Casimir inequalities for the spin-½ Heisenberg checkerboard ladder

Each cell n ∈ ℤ has spins aₙ, bₙ, cₙ and dₙ of length ½ (ħ = 1), and

H = Σₙ [aₙ·cₙ + bₙ·dₙ + cₙ·aₙ₊₁ + dₙ·bₙ₊₁ + aₙ·bₙ + cₙ·dₙ + aₙ·dₙ + bₙ·cₙ].

Bound the ground-state energy per cell, e, in exact rationals by adding angular momenta.

Bounds and percentage ranges are rounded outwards (lower ends down, upper ends up). The gap and percentages come from the printed bounds.

Averaged over n, let x = ⟨aₙ·cₙ + bₙ·dₙ⟩/2, y = ⟨cₙ·aₙ₊₁ + dₙ·bₙ₊₁⟩/2, z = ⟨aₙ·bₙ + cₙ·dₙ⟩/2 and u = ⟨aₙ·dₙ + bₙ·cₙ⟩/2, so that e = 2x + 2y + 2z + 2u. A block here is two groups of spins, with one coupling inside each and one between them. The pairs in a group of total length A add up to [A(A + 1) − Σs(s + 1)]/2, and groups of lengths A ≥ B have a scalar product in [−B(A + 1), AB]. A block's lowest level, averaged over its images under the lattice's symmetries, is a linear inequality on the means, and a linear program combines these.

Single bonds give x ≥ −3/4, y ≥ −3/4, z ≥ −3/4 and u ≥ −3/4, so e ≥ −3/2 − 3/2 − 3/2 − 3/2 = −6.

Blocks of three spins:
- (a₁ + b₁ + c₁)² ≥ 3/4 (spin ½ or more) puts its three pairs' sum at or above (3/4 − 3×3/4)/2, so x + z + u ≥ −3/4 (the last optimum had −9/4).
Then e = 2(x + z + u) + 2y ≥ −3/2 − 3/2 = −3. An optimal point is x = −1/4, y = −3/4, z = −1/4, u = −1/4. Such blocks of four, five or six gain nothing in x, y, z and u alone.

Bring in the uncoupled p = ⟨cₙ·bₙ₊₁ + dₙ·aₙ₊₁⟩/2, which must cancel in the end:
- With c₁ + d₁ of length 0 or 1, (c₁ + d₁)·(a₁ + b₁ + a₂ + b₂) + 3 c₁·d₁ is at least 0 − 9/4 = −9/4 or −3 + 3/4 = −9/4, so 2x + 2y + 3z + 2u + 2p ≥ −9/4.
- With c₁ + a₂ of length 0 or 1, −2 d₁·(c₁ + a₂) + c₁·a₂ is at least 0 − 3/4 = −3/4 or −1 + 1/4 = −3/4, so y − 2z − 2p ≥ −3/4.
- d₁·a₂ ≤ ½×½, so p ≤ 1/4.
Then e = (4/5)(2x + 2y + 3z + 2u + 2p) + (2/5)(x + z + u) + (2/5)(y − 2z − 2p) − (4/5)p ≥ −9/5 − 3/10 − 3/10 − 1/5 = −13/5 = −2.6. An optimal point is x = −9/20, y = −11/20, z = −3/20, u = −3/20, p = 1/4.

Bring in the uncoupled q = ⟨aₙ·bₙ₊₁ + bₙ·aₙ₊₁ + cₙ·dₙ₊₁ + dₙ·cₙ₊₁⟩/4 and r = ⟨aₙ·aₙ₊₁ + bₙ·bₙ₊₁ + cₙ·cₙ₊₁ + dₙ·dₙ₊₁⟩/4, which must cancel in the end:
- With a₁ + b₁ + d₁ + a₂ of length 0, 1 or 2, 4 c₁·(a₁ + b₁ + d₁ + a₂) + a₁·b₁ + a₁·d₁ + a₁·a₂ + b₁·d₁ + b₁·a₂ + d₁·a₂ is at least 0 − 3/2 = −3/2, −4 − 1/2 = −9/2 or −6 + 3/2 = −9/2, so 5x + 4y + 5z + 5u + p + q + r ≥ −9/2.
- (a₁ + c₁ + a₂)² ≥ 3/4 (spin ½ or more) puts its three pairs' sum at or above (3/4 − 3×3/4)/2, so x + y + r ≥ −3/4.
- With a₁ + b₁ + d₁ of length ½ or 3/2, −3 a₂·(a₁ + b₁ + d₁) + a₁·b₁ + a₁·d₁ + b₁·d₁ is at least −3/4 − 3/4 = −3/2 or −9/4 + 3/4 = −3/2, so x + z + u − 3p − 3q − 3r ≥ −3/2.
- (c₁ + d₁ + a₂)² ≥ 3/4 (spin ½ or more) puts its three pairs' sum at or above (3/4 − 3×3/4)/2, so y + z + p ≥ −3/4.
- (b₁ + c₁ + a₂)² ≥ 3/4 (spin ½ or more) puts its three pairs' sum at or above (3/4 − 3×3/4)/2, so y + u + q ≥ −3/4.
Then e = (5/16)(5x + 4y + 5z + 5u + p + q + r) + (1/4)(x + y + r) + (3/16)(x + z + u − 3p − 3q − 3r) + (1/4)(y + z + p) + (1/4)(y + u + q) ≥ −45/32 − 3/16 − 9/32 − 3/16 − 3/16 = −9/4 = −2.25. An optimal point is x = −1/8, y = −3/4, z = −1/4, u = 0, p = 1/4, q = 0, r = 1/8.

All two-group blocks of up to six among seven consecutive spins (ordered a₁, b₁, c₁, d₁, a₂, …), with 11 unknowns, stay at −9/4. The uncoupled p, q and r were picked with hindsight, by trying subsets of the means in this program's certificate.

From above, take products of blocks in which two groups at full length are coupled to their least total spin. The projection theorem gives the moments, and a bond between blocks has their product. Periods of 1 and 2 cells were searched.
- Single spins, repeated every cell: point a₁, d₁ up and b₁, c₁ down. Then x = −1/4, y = −1/4, z = −1/4 and u = 1/4, so e ≤ −1.
- Pairs, repeated every cell: couple a₁ with b₁ to a singlet, so that ⟨a₁·b₁⟩ = −3/4; likewise c₁ with d₁. Then x = 0, y = 0, z = −3/4 and u = 0, so e ≤ −3/2 = −1.5.
- Up to four spins, repeated every cell: couple c₁ + b₂ (spin 1) with d₁ + a₂ (spin 1) to a singlet, so that, for example, ⟨c₁·d₁⟩ = −1/2. Then x = 0, y = −1/2, z = −1/2 and u = 0, so e ≤ −2.

Numerically, weighted clusters of 13 spins certify e ≥ −2.0423 (0.8 s for the best cluster tried), and a matrix-product state of bond dimension 32 certifies e ≤ −2.0347 (0.8 s). The gap between the rational bounds −9/4 and −2 is 0.250, about 12% of |e| ≈ 2.0347. By the numerical bounds, the rational lower bound's own error is 83 to 87% of that gap.

The matrix-product state has x = −0.0294, y = −0.5441, z = −0.4145, u = −0.0294, p = 0.2272, q = 0.0235 and r = 0.0235 (uncertified). Its excess over −9/4 is the sum of each inequality's slack times its multiplier:

inequality | slack | multiplier | product
5x + 4y + 5z + 5u + p + q + r ≥ −9/2 | 0.2313 | 5/16 | 0.0723
x + y + r ≥ −3/4 | 0.2000 | 1/4 | 0.0500
x + z + u − 3p − 3q − 3r ≥ −3/2 | 0.2041 | 3/16 | 0.0383
y + z + p ≥ −3/4 | 0.0186 | 1/4 | 0.0047
y + u + q ≥ −3/4 | 0.2000 | 1/4 | 0.0500

These products, from the rounded means, add up to 0.2153.

With coupling J on the u bonds, e = 2x + 2y + 2z + 2Ju. Keep to coupled pairs. Other blocks then matter too:
- c₁·(d₁ + a₂) ≥ −½×(1 + 1), so y + z ≥ −1.
- c₁·(a₁ + a₂) ≥ −½×(1 + 1), so x + y ≥ −1.
- c₁·(a₁ + d₁ + a₂) ≥ −½×(3/2 + 1), so x + y + z ≥ −5/4.
- c₁·(b₁ + a₂) ≥ −½×(1 + 1), so y + u ≥ −1.

J | optimal x, y, z, u | e ≥
0 to 2 | −1/4, −3/4, −1/4, −1/4 | −5/2 − (1/2)J
2 to 4 | 1/4, −1/4, −1/4, −3/4 | −1/2 − (3/2)J